The ground-state spin of Ni₈Cu₄ as a 12-site fragment of the face-centred cubic lattice

Sites 1…8 are Ni²⁺ (s = 1); sites 9, 10, 11, 12 are Cu²⁺ (s = 1/2). H = Σ J Sᵢ·Sⱼ over 19 bonds (model values, cm⁻¹):
J = 60 on 8–9, 8–10, 8–11, 8–12
J = 20 on 9–11, 10–12
J = 12 on 1–3, 1–4, 1–6, 2–5, 2–6, 3–6, 4–6, 5–6, 5–7, 6–7, 6–8
J = 8 on 2–3, 4–7
Without diagonalizing, which total spin from 0 to 10 has the least energy E(S)? M is the total Sᶻ.

Bounds are rounded outwards (lower ones down, upper ones up) unless marked “about”. Differences and the percentage come from the printed bounds.

Lieb–Mattis fails on the loop 1–3–6–1, with its 3 antiferromagnetic bonds. A best collinear state turns 3, 4, 5, 8 down and frustrates 1–6, 2–6, 6–7, 9–11, 10–12, for an energy −278 + 2×46 = −186 and |M| = 2.

S(A) sums the spins on the sites A, and a ⊗ b → c gives the sizes of two spins and of their sum. In a coupled state Sᵢ acts as gᵢS(A) (projection theorem), with g = 1 at first. Joining A to B adds the energy K times the product S(A)·S(B), where K = Σ J gᵢgⱼ over the bonds between them:
  Align S(1,2,7) to 3: g = 1/3.
  Align S(3,4,5) to 3: g = 1/3.
  Align S(9,10,11,12) to 2: g = 1/4, inner bonds 2×20×0.25 = 10.
  S₈ with S(9,10,11,12), 1 ⊗ 2 → 1: product (2 − 2 − 6)/2 = −3, K = 4×60×(1/4) = 60, energy −180; g scales by (2 − 3)/2 = −1/2 and 3/2.
  S₆ with S(8…12), 1 ⊗ 1 → 2: product (6 − 2 − 2)/2 = 1, K = 12×(−1/2) = −6, energy −6; g scales by 1/2 and 1/2.
  S(3,4,5) with S(6,8…12), 3 ⊗ 2 → 3: product (12 − 12 − 6)/2 = −3, K = 3×12×(1/3)×(1/2) = 6, energy −18; g scales by (12 − 3)/12 = 3/4 and 1/4.
  S(1,2,7) with S(3,4,5,6,8…12), 3 ⊗ 3 → 0: product (0 − 12 − 12)/2 = −12, K = 4×12×(1/4)×(1/3) + 3×12×(1/8)×(1/3) + 2×8×(1/4)×(1/3) = 41/6, energy −82.
So min E ≤ 10 − 180 − 6 − 18 − 82 = −276, with S = 0. A matrix-product state certifies E(0) ≤ −284.01. Any sector with a lower bound above that is out.

Split H − 33M into solvable pieces, whose minima add up to a lower bound. M′ is a piece's own M:
  2.5 S₁·S₃ − 5M′ is least at 1 ⊗ 1 → 1: 2.5×(−1) − 5×1 = −7.5; likewise S₁·S₄, S₂·S₅ and S₅·S₇
  2.5 S₂·S₃ − 5M′ is least at 1 ⊗ 1 → 1: 2.5×(−1) − 5×1 = −7.5; likewise S₄·S₇
  10 S₉·S₁₁ − 10M′ is least at 1/2 ⊗ 1/2 → 0: 10×(−0.75) − 10×0 = −7.5; likewise S₁₀·S₁₂
  4 S₁·S(3,4) − 12M′ is least at 1 ⊗ 2 → 2: 4×(−1) − 12×2 = −28; likewise S₅·S(2,7)
  S₆·S(1…5,7) is least at 1 ⊗ 6 → 5: −7
  38 S₈·S(9,10,11,12) − 13M′ is least at 1 ⊗ 2 → 1: 38×(−3) − 13×1 = −127
  12 S₈·S(6,9,10,11,12) is least at 1 ⊗ 3 → 2: 12×(−4) = −48
  2.75 S(1,3,6)² − 5.5M′ is least at spin 0: 2.75×0 − 5.5×0 = 0; likewise S(1,4,6)², S(2,5,6)² and S(5,6,7)²
  2.75 S(2,3,6)² − 5.5M′ is least at spin 0: 2.75×0 − 5.5×0 = 0; likewise S(4,6,7)²
  5 S(8,9,11)² − 10M′ is least at spin 0: 5×0 − 10×0 = 0; likewise S(8,10,12)²
Bonds in several pieces get their full J: 5.5 + 4 + 2.5 = 12 on 1–3; 2×5.5 + 1 = 12 on 1–6, 2–6; 5.5 + 2.5 = 8 on 2–3; 38 + 12 + 10 = 60 on 8–9; 2×10 = 20 on 9–11 (and bonds equivalent by symmetry). The pieces' fields total 12 + 2×5.5 + 2×5 = 33 on 1…5, 7; 6×5.5 = 33 on 6; 13 + 2×10 = 33 on 8…12. Subtract the squares' s(s+1) terms, 134. The sum is −4×7.5 − 2×7.5 − 2×7.5 − 2×28 − 7 − 127 − 48 − 134 = −432, so at M = S, E(S) ≥ −432 + 33S. That reaches −284.01 at S ≈ 4.48, and excludes S ≥ 5.

A moment bound minimizes ⟨H⟩ requiring only ⟨O†O⟩ ≥ 0 for spin polynomials O of a given degree (at degree 3, scalars and vectors on connected sites), and that S² acts as S(S+1) in the moments used. Optimality adds two facts about a sector's lowest state: ⟨[H, Sᵢ·Sⱼ×Sₖ]⟩ = 0, and ⟨[O, [H, O]]⟩ ≥ 0 for O = Σ c Sᵢ·Sⱼ. Certified bounds on E(S) (costs are for S = 0), with a dash where one wasn't run:
S | multiplets | degree 1 (17 moments, <0.1 s) ≥ | degree 2 (271, 0.3 s) ≥ | + optimality (271, 0.5 s) ≥ | + degree 3 (943, 4 s) ≥ | trial ≤
0 | 1158 | −433.00 | −285.36 | −285.07 | −284.16 | −284.01
1 | 3023 | −436.24 | −284.64 | −284.43 | −283.55 | −283.18
2 | 3805 | −429.66 | −278.69 | – | – | –
3 | 3472 | −417.79 | −266.66 | – | – | –
4 | 2488 | −401.42 | −247.20 | – | – | –
The spins not listed are already excluded.

Degree 1 removes none; degree 2 removes S = 2, 3 and 4; optimality removes none; degree 3 removes S = 1. E(0) is enclosed to 0.15 cm⁻¹ (0.053% of 284.01). So the ground state has S = 0, and not the collinear 2. The lowest level of another spin lies between −283.55 + 284.01 = 0.46 and −283.18 + 284.16 = 0.98 cm⁻¹ higher. In H − hM, no higher spin crosses before h = 0.46 cm⁻¹, about 0.49 T at g = 2 (0.9337 cm⁻¹ per tesla).

Uncertified, symmetrized ⟨Sᵢ·Sⱼ⟩ at S = 0 in the last relaxation (trial state in brackets), for one bond of each symmetry class: −1.28 (−1.28) on 1–3, −0.08 (−0.07) on 1–6, −0.60 (−0.58) on 2–3, −0.70 (−0.71) on 2–6, −0.71 (−0.71) on 6–8, −0.75 (−0.75) on 8–9, 0.25 (0.25) on 9–11.